Is the CCSD density matrix that of any state? HMgAlH₂ with Mg–Al at 4.7 Å, (4e, 7o)

The model geometry is planar C2v, with these bond lengths in Å: Mg–Al 2.74; Mg–H1 1.73; Al–H2, Al–H3 1.61. Angles: Al–Mg–H1 180°, H2–Al–Mg 124°. From there Mg–Al is set to 4.7 Å, the pieces moving rigidly. H is the Coulomb Hamiltonian of 4 electrons in the 7 natural orbitals of a ¹A₁ CASSCF/cc-pVDZ solution, with 12 inner orbitals (7 a₁, 2 b₁, 3 b₂) kept full. This finite model is defined by its integrals in double precision, and its lower bounds say nothing about the continuum.

Orbitals (C2v labels; main atomic weights; outer means beyond the valence shells):
1 (a₁): σ(Mg–H1); H1 1s 65%, Mg 3s 30%
2 (a₁): σ(Mg–Al); Al 3p 37%, Mg 3s 24%, Al 3s 17%
3 (a₁): σ*(Mg–Al); Mg 3s 34%, Al 3p 24%, Al 3s 16%
4 (a₁): σ*(Mg–H1); Mg 3p 66%, H1 1s 19%
5 (b₁): Mg 3pπ
6 (b₂), 7 (b₁): outer

The determinant Φ with occupations |2200000⟩ lies at −443.1354 hartree. E is H's lowest singlet eigenvalue, in millihartree (mEh) from there, and −E will be called the correlation energy. Which positivity conditions do the CCSD moments break, and does that take the CCSD energy below E?

Energy bounds are rounded outwards (lower ones down, upper ones up), and the Hartree–Fock, MP2, CCSD and CCSD(T) energies towards E. The bounds' gaps, and the percentages that follow, come from the printed numbers.

⟨H⟩ is linear in the one- and two-electron density matrices (the moments), so its minimum under conditions that every state obeys is a lower bound, here certified in interval arithmetic. The minimizing moments are called the optimum. With annihilators a, occupations n = a†a and their total N, ⟨B†B⟩ ≥ 0 for any linear combination B of monomials aa (D), a†a† (Q) or a†a (G). For aaa (T1) or a†aa (T2), the three-electron terms cancel in ⟨B†B + BB†⟩ ≥ 0. The moments are spin-invariant, and obey the sum rules ⟨X(N − 4)⟩ = ⟨XS_z⟩ = 0 for X = 1 or a†a.

Full CI (70 ¹A₁ functions) gives a state Ψ with the leading weights |2200000⟩ 0.776, |2020000⟩ 0.197, |0202000⟩ 0.0066, |0211000⟩ 0.0032, |1111000⟩ 0.0030, |0200020⟩ 0.0021. Ψ proves E ≤ −73.635 and is numerically exact, so a lower bound's gap to that is its own slack. MP2, CCSD (iterated from the CISD amplitudes) and CCSD(T) are floating-point values for the same H, on the restricted Hartree–Fock solution that Φ relaxes to. Its HOMO–LUMO gap is 0.22 hartree. In mEh from Φ, it lies at −0.656, MP2 at −37.877, CCSD at −72.214 and CCSD(T) at −73.208.

The CCSD moments are symmetrized matrix elements between its left (Λ) and right states. They obey the sum rules and give its energy, but since the two states differ, squares need not be positive. Like the optima, they are uncertified. In this selection, n with no arrow counts both spins, and S is an orbital's spin.
rounded mean of | Ψ | CCSD | DQG+T1+T2 | DQG
n₁ | 1.955 | 1.958 | 1.955 | 1.953
n₂ | 1.590 | 1.608 | 1.590 | 1.586
n₃ | 0.410 | 0.393 | 0.409 | 0.407
n₄ | 0.026 | 0.025 | 0.026 | 0.027
n₅ | 0.011 | 0.007 | 0.011 | 0.016
n₆ | 0.006 | 0.006 | 0.006 | 0.006
n₇ | 0.003 | 0.003 | 0.003 | 0.004
a†₃↑a†₃↓a₂↓a₂↑ | −0.397 | −0.392 | −0.397 | −0.397
a†₄↑a†₄↓a₁↓a₁↑ | −0.090 | −0.091 | −0.090 | −0.093
a†₆↑a†₆↓a₁↓a₁↑ | −0.051 | −0.052 | −0.051 | −0.053
S₃·S₄ | −0.004 | −0.004 | −0.004 | −0.004

An eigenvalue is the least value of a condition's mean square over B with coefficients of norm 1. For the CCSD moments:
condition | eigenvalue | its operator B
D | −0.00056 | 0.62 a₄↓a₄↑ + 0.43 a₄↓a₃↑ − 0.43 a₄↑a₃↓ + 0.31 a₅↓a₅↑ + 0.31 a₆↓a₆↑ + …
Q | above −10⁻⁵ | –
G | −0.00039 | 0.54 a†₁↑a₄↑ + 0.54 a†₁↓a₄↓ + 0.30 a†₂↑a₄↑ + 0.30 a†₂↓a₄↓ + 0.30 a†₁↑a₃↑ + …
T1 | −0.00021 | 0.55 a₅↑a₁↓a₁↑ + 0.47 a₅↑a₂↓a₁↑ + 0.38 a₅↑a₂↓a₂↑ − 0.30 a₅↑a₂↑a₁↓ − 0.24 a₇↑a₁↓a₁↑ + …
T2 | −0.0013 | 0.44 n₃↓a₂↑ + 0.42 n₃↑a₂↑ − 0.41 a†₂↓a₃↓a₃↑ − 0.26 n₄↑a₁↑ − 0.25 n₄↓a₁↑ + …

CCSD violates D, for example on orbitals 1 [σ(Mg–H1)], 3 [σ*(Mg–Al)] and 4 [σ*(Mg–H1)]. Take B₁ = a₁↓a₁↑, B₂ = a₄↓a₄↑ and B₃ = a₄↓a₃↑.
rounded mean of | Ψ | CCSD
B₁†B₁ = n₁↑n₁↓ | 0.97356 | 0.97613
B₂†B₂ = n₄↑n₄↓ | 0.00965 | 0.00933
B₃†B₃ = n₃↑n₄↓ | 0.00522 | 0.00306
B₁†B₂ = a†₁↑a†₁↓a₄↓a₄↑ | −0.09045 | −0.09141
B₁†B₃ = a†₁↑a†₁↓a₄↓a₃↑ | 0.03585 | 0.03463
B₂†B₃ = n₄↓a†₄↑a₃↑ | −0.00425 | −0.00452
For B = B₁ + 14B₂ + 9B₃, the last column gives ⟨B†B⟩ = 0.97613 + 196×0.00933 + 81×0.00306 − 28×0.09141 + 18×0.03463 − 252×0.00452 = −0.02251, against 0.32948 in Ψ.

CCSD violates Q, for example on orbitals 1 [σ(Mg–H1)], 2 [σ(Mg–Al)], 3 [σ*(Mg–Al)], 4 [σ*(Mg–H1)], 5 [Mg 3pπ] and 7 [outer]. Take B₁ = a†₅↑a†₇↑, B₂ = a†₃↑a†₄↑ and B₃ = a†₁↑a†₂↑.
rounded mean of | Ψ | CCSD
B₁†B₁ = (1−n₅↑)(1−n₇↑) = 1 − n₅↑ − n₇↑ + n₅↑n₇↑ | 0.993032 | 0.995084
B₂†B₂ = (1−n₃↑)(1−n₄↑) = 1 − n₃↑ − n₄↑ + n₃↑n₄↑ | 0.784460 | 0.791246
B₃†B₃ = (1−n₁↑)(1−n₂↑) = 1 − n₁↑ − n₂↑ + n₁↑n₂↑ | 0.004390 | 0.000243
B₁†B₂ = a₇↑a₅↑a†₃↑a†₄↑ = a†₃↑a†₄↑a₇↑a₅↑ | −0.000066 | −0.000089
B₁†B₃ = a₇↑a₅↑a†₁↑a†₂↑ = a†₁↑a†₂↑a₇↑a₅↑ | 0.005778 | 0.005398
B₂†B₃ = a₄↑a₃↑a†₁↑a†₂↑ = a†₁↑a†₂↑a₄↑a₃↑ | −0.013606 | −0.013154
For B = B₁ − 3B₂ − 166B₃, the last column gives ⟨B†B⟩ = 0.995084 + 9×0.791246 + 27556×0.000243 + 6×0.000089 − 332×0.005398 − 996×0.013154 = −0.080580, against 113.554536 in Ψ.

CCSD violates G, for example on orbitals 1 [σ(Mg–H1)], 2 [σ(Mg–Al)] and 6 [outer]. Take B₁ = a†₆↓a₁↓, B₂ = a†₁↑a₆↑ and B₃ = a†₂↑a₆↑.
rounded mean of | Ψ | CCSD
B₁†B₁ = n₁↓(1−n₆↓) = n₁↓ − n₁↓n₆↓ | 0.977318 | 0.979075
B₂†B₂ = (1−n₁↑)n₆↑ = n₆↑ − n₁↑n₆↑ | 0.002767 | 0.002775
B₃†B₃ = (1−n₂↑)n₆↑ = n₆↑ − n₂↑n₆↑ | 0.000641 | 0.000062
B₁†B₂ = a†₁↓a₆↓a†₁↑a₆↑ = a†₁↑a†₁↓a₆↓a₆↑ | −0.051218 | −0.051527
B₁†B₃ = a†₁↓a₆↓a†₂↑a₆↑ = −a†₁↓a†₂↑a₆↓a₆↑ | 0.006947 | 0.007081
B₂†B₃ = −n₆↑a†₂↑a₁↑ | −0.000361 | −0.000418
For B = B₁ + 23B₂ + 39B₃, the last column gives ⟨B†B⟩ = 0.979075 + 529×0.002775 + 1521×0.000062 − 46×0.051527 + 78×0.007081 − 1794×0.000418 = −0.026464, against 0.954226 in Ψ.

CCSD violates T1, for example on orbitals 1 [σ(Mg–H1)], 2 [σ(Mg–Al)], 3 [σ*(Mg–Al)], 4 [σ*(Mg–H1)] and 5 [Mg 3pπ]. Take B₁ = a₅↑a₄↑a₃↑ and B₂ = a₅↑a₂↑a₁↑ (braces are anticommutators).
rounded mean of | Ψ | CCSD
{B₁†, B₁} = n₃↑n₄↑n₅↑ + (1−n₃↑)(1−n₄↑)(1−n₅↑) = 1 − n₃↑ − n₄↑ − n₅↑ + n₃↑n₄↑ + n₃↑n₅↑ + n₄↑n₅↑ | 0.780175 | 0.787607
{B₂†, B₂} = n₁↑n₂↑n₅↑ + (1−n₁↑)(1−n₂↑)(1−n₅↑) | 0.003243 | 0.000206
{B₁†, B₂} = [n₅↑ + (1−n₅↑)]a†₃↑a†₄↑a₂↑a₁↑ = a†₃↑a†₄↑a₂↑a₁↑ | −0.013606 | −0.013154
In the last column the cross term's size exceeds the Cauchy–Schwarz limit √(0.787607×0.000206) = 0.012738. For B = B₁ + 52B₂, ⟨B†B + BB†⟩ = 0.787607 + 2704×0.000206 − 104×0.013154 = −0.023385, against 8.134223 in Ψ.

CCSD violates T2, for example on orbitals 1 [σ(Mg–H1)], 2 [σ(Mg–Al)], 3 [σ*(Mg–Al)], 4 [σ*(Mg–H1)] and 6 [outer]. Take B₁ = a†₁↓a₆↑a₄↑, B₂ = a†₃↓a₆↑a₂↑, B₃ = a†₄↓a₆↑a₁↑ and B₄ = a†₃↓a₆↑a₁↑.
rounded mean of | Ψ | CCSD
{B₁†, B₁} = (1−n₁↓)n₄↑n₆↑ + n₁↓(1−n₄↑)(1−n₆↑) = n₁↓ − n₁↓n₄↑ − n₁↓n₆↑ + n₄↑n₆↑ | 0.97608 | 0.97787
{B₂†, B₂} = n₂↑(1−n₃↓)n₆↑ + (1−n₂↑)n₃↓(1−n₆↑) | 0.20372 | 0.19651
{B₃†, B₃} = n₁↑(1−n₄↓)n₆↑ + (1−n₁↑)n₄↓(1−n₆↑) | 0.01200 | 0.01145
{B₄†, B₄} = n₁↑(1−n₃↓)n₆↑ + (1−n₁↑)n₃↓(1−n₆↑) | 0.00540 | 0.00245
{B₁†, B₂} = −[n₆↑ + (1−n₆↑)]a†₃↓a†₄↑a₂↑a₁↓ = −a†₃↓a†₄↑a₂↑a₁↓ | 0.02912 | 0.02935
{B₁†, B₃} = −[n₆↑ + (1−n₆↑)]a†₄↑a†₄↓a₁↓a₁↑ = −a†₄↑a†₄↓a₁↓a₁↑ | 0.09045 | 0.09141
{B₁†, B₄} = [n₆↑ + (1−n₆↑)]a†₃↓a†₄↑a₁↓a₁↑ = a†₃↓a†₄↑a₁↓a₁↑ | −0.03585 | −0.03463
{B₂†, B₃} = −[n₆↑ + (1−n₆↑)]a†₂↑a†₄↓a₃↓a₁↑ = −a†₂↑a†₄↓a₃↓a₁↑ | 0.01614 | 0.01635
{B₂†, B₄} = [(1−n₃↓)n₆↑ − n₃↓(1−n₆↑)]a†₂↑a₁↑ = −(n₃↓ − n₆↑)a†₂↑a₁↑ | 0.00206 | 0.00500
{B₃†, B₄} = −[n₁↑n₆↑ − (1−n₁↑)(1−n₆↑)]a†₃↓a₄↓ = (1 − n₁↑ − n₆↑)a†₃↓a₄↓ | −0.00424 | −0.00435
For B = B₁ + 2B₂ − 19B₃ − 25B₄, the last column gives ⟨B†B + BB†⟩ = 0.97787 + 4×0.19651 + 361×0.01145 + 625×0.00245 + 4×0.02935 − 38×0.09141 + 50×0.03463 − 76×0.01635 − 100×0.00500 − 950×0.00435 = −0.07117, against 2.50920 in Ψ.

The lower bounds L are:
conditions | L | gap over −E | seconds
DQ | −89.322 | 21% | 0.1
DQG | −75.173 | 2.1% | 0.2
DQG+T1 | −74.402 | 1.0% | 0.4
DQG+T1+T2 | −73.648 | 0.018% | 1.7
Each comes with an identity ⟨H⟩ − L = a sum of squares, which holds for any moments that obey the sum rules. Split by condition, the certificates found give, in mEh:
certificate | moments | D | Q | G | T1 | T2 | rounding | ⟨H⟩ − L
DQ | Ψ | 12.979 | 2.707 | – | – | – | 0.001 | 15.687
DQ | CCSD | 13.884 | 3.224 | – | – | – | 0.000 | 17.108
DQG | Ψ | 0.551 | 0.160 | 0.825 | – | – | 0.002 | 1.538
DQG | CCSD | 1.265 | 0.210 | 1.484 | – | – | 0.000 | 2.959
DQG+T1 | Ψ | 0.207 | 0.000 | 0.293 | 0.266 | – | 0.001 | 0.767
DQG+T1 | CCSD | 0.725 | 0.000 | 0.872 | 0.591 | – | 0.000 | 2.188
DQG+T1+T2 | Ψ | 0.001 | 0.000 | 0.000 | 0.001 | 0.010 | 0.001 | 0.013
DQG+T1+T2 | CCSD | 0.171 | 0.000 | 0.000 | 0.009 | 1.254 | 0.000 | 1.434

CCSD is at least 1.421 mEh above E (about 1.9% of −E), although no state has its moments. CCSD(T) is at least 0.427 mEh above E (about 0.58% of −E). MP2 is at least 35.758 mEh above E (about 49% of −E).